A metal ion with 9 nuclei, in a field

An electron spin 1/2 has H = 200 Sᶻ + Σ A S·I (model values, MHz) with 1 × ⁵¹V (I = 7/2, A = 50), 2 × ³¹P (I = 1/2, A = 3) and 6 × ¹⁹F (I = 1/2, A = −20). Bound the lowest energy E at M = Sᶻ + Σ Iᶻ = −3, 0 and 6.

Bounds are rounded outwards (lower ones down, upper ones up), and the pieces' minima and the coefficients in Hψ/ψ are rounded down. Gains and percentages come from the printed bounds.

A star of bonds has no sign problem, so by Perron–Frobenius each group's total spin K is maximal in the lowest state, K = (7/2, 1, 3). Give each a piece A S·K + βSᶻ − μm, with m = Sᶻ + Kᶻ. These sum to H − μM if Σβ = 200 + 2μ, and then E ≥ μM + the sum of their minima. Their lower Breit–Rabi levels are −A/4 − μm − ½√(A²(K+½)² + 2Aβm + β²), or AK/2 ± β/2 − μm in the stretched states m = ±(K+½). With μ = 0, β = (191, 9, 0) gives E ≥ −195.381 − 6.413 − 30.000 = −231.794 at every M.

Barta's bound is E ≥ min Hψ/ψ for any ψ > 0, with the off-diagonal elements made negative. View a group as 2K qubits with n up, and take ψ = Π zⁿ. To the diagonal energy, flip-flops add −Σ|A|z(2K − n)/2 with the electron up, and −Σ|A|n/(2z) with it down.

M = −3. The basis state Sᶻ = −1/2, Kᶻ = (3/2, −1, −3) gives E ≤ −(200 + 50×3/2 − 3×1 + 20×3)/2 = −166. With μ = −18 the minima are:
  A = 50, β = 235.3, at m = 0: −12.5 − ½√(200² + 235.3²) ≥ −166.908
  A = 3, β = −14.7, at m = −3/2 (stretched): 1.5 + 7.35 − 27 ≥ −18.150
  A = −20, β = −56.6, at m = −5/2: 5 − 45 − ½√(70² − 5660 + 56.6²) ≥ −64.717
So E ≥ −166.908 − 18.150 − 64.717 + 54 = −195.775. With z = (1.4, 0.037, 0.19), Hψ/ψ is at least:
  electron up, Σn = 4: −215.511 + 60n₁ + 1.555n₂ − 8.1n₃, least at (0, 0, 4): −247.911
  electron down, Σn = 5: −41 − 42.858n₁ − 42.041n₂ − 42.632n₃, least at (5, 0, 0): −255.29
So E ≥ −255.29 by Barta. Diagonalizing 27 states certifies [−195.653, −195.652], with ⟨Kᶻ⟩ ≈ (1.35, −1.00, −2.93).

M = 0. The basis state Sᶻ = −1/2, Kᶻ = (7/2, 0, −3) gives E ≤ −(200 + 50×7/2 + 20×3)/2 = −217.5. With μ = −2 the minima are:
  A = 50, β = 198, at m = 3: −12.5 + 6 − ½√(200² + 59400 + 198²) ≥ −192.648
  A = 3, β = 10, at m = −3/2 (stretched): 1.5 − 5 − 3 ≥ −6.500
  A = −20, β = −12, at m = −7/2 (stretched): −30 + 6 − 7 ≥ −31.000
So E ≥ −192.648 − 6.500 − 31.000 = −230.148. With z = (1.7, 1.7, 1), Hψ/ψ is at least:
  electron up, Σn = 7: −321.6 + 67.5n₁ + 4.05n₂, least at (0, 1, 6): −317.55
  electron down, Σn = 8: −41 − 39.706n₁ − 2.383n₂, least at (7, 1, 0): −321.325
So E ≥ −321.325 by Barta. Diagonalizing 40 states certifies [−228.5265, −228.5264], with ⟨Kᶻ⟩ ≈ (3.45, 0.0002, −2.97).

M = 6. The basis state Sᶻ = −1/2, Kᶻ = (7/2, 1, 2) gives E ≤ −(200 + 50×7/2 + 3×1 − 20×2)/2 = −169. With μ = 12 the minima are:
  A = 50, β = 77, at m = 3: −12.5 − 36 − ½√(200² + 23100 + 77²) ≥ −179.867
  A = 3, β = 9, at m = 1/2: −0.75 − 6 − ½√(4.5² + 27 + 9²) ≥ −12.413
  A = −20, β = 138, at m = 3/2: 5 − 18 − ½√(70² − 8280 + 138²) ≥ −75.578
So E ≥ −179.867 − 12.413 − 75.578 + 72 = −195.858. With z = (6.18, 118.7, 18.95), Hψ/ψ is at least:
  electron up, Σn = 13: −2533.6 + 179.5n₁ + 179.55n₂ + 179.5n₃, least at (7, 0, 6): −200.1
  electron down, Σn = 14: −41 − 29.046n₁ − 1.513n₂ + 9.472n₃, least at (7, 2, 5): −199.988
So E ≥ −200.1 by Barta. Diagonalizing 9 states certifies [−185.9895, −185.9894], with ⟨Kᶻ⟩ ≈ (3.42, 1.00, 2.03).

Each bound's distance from the upper end of E's enclosure, relative to that end's gain below the basis state. The last two bounds optimize a log ψ that is quadratic in the n's:
M | gain | pieces | Barta | quadratic, lower | quadratic, upper
−3 | 29.652 | 0.41% | 201% | −195.657 (0.017%) | −195.651 (<0.01%)
0 | 11.0264 | 15% | 842% | −230.05 (14%) | −228.5242 (0.020%)
6 | 16.9894 | 58% | 83% | −185.9895 (<0.01%) | −185.9894 (<0.01%)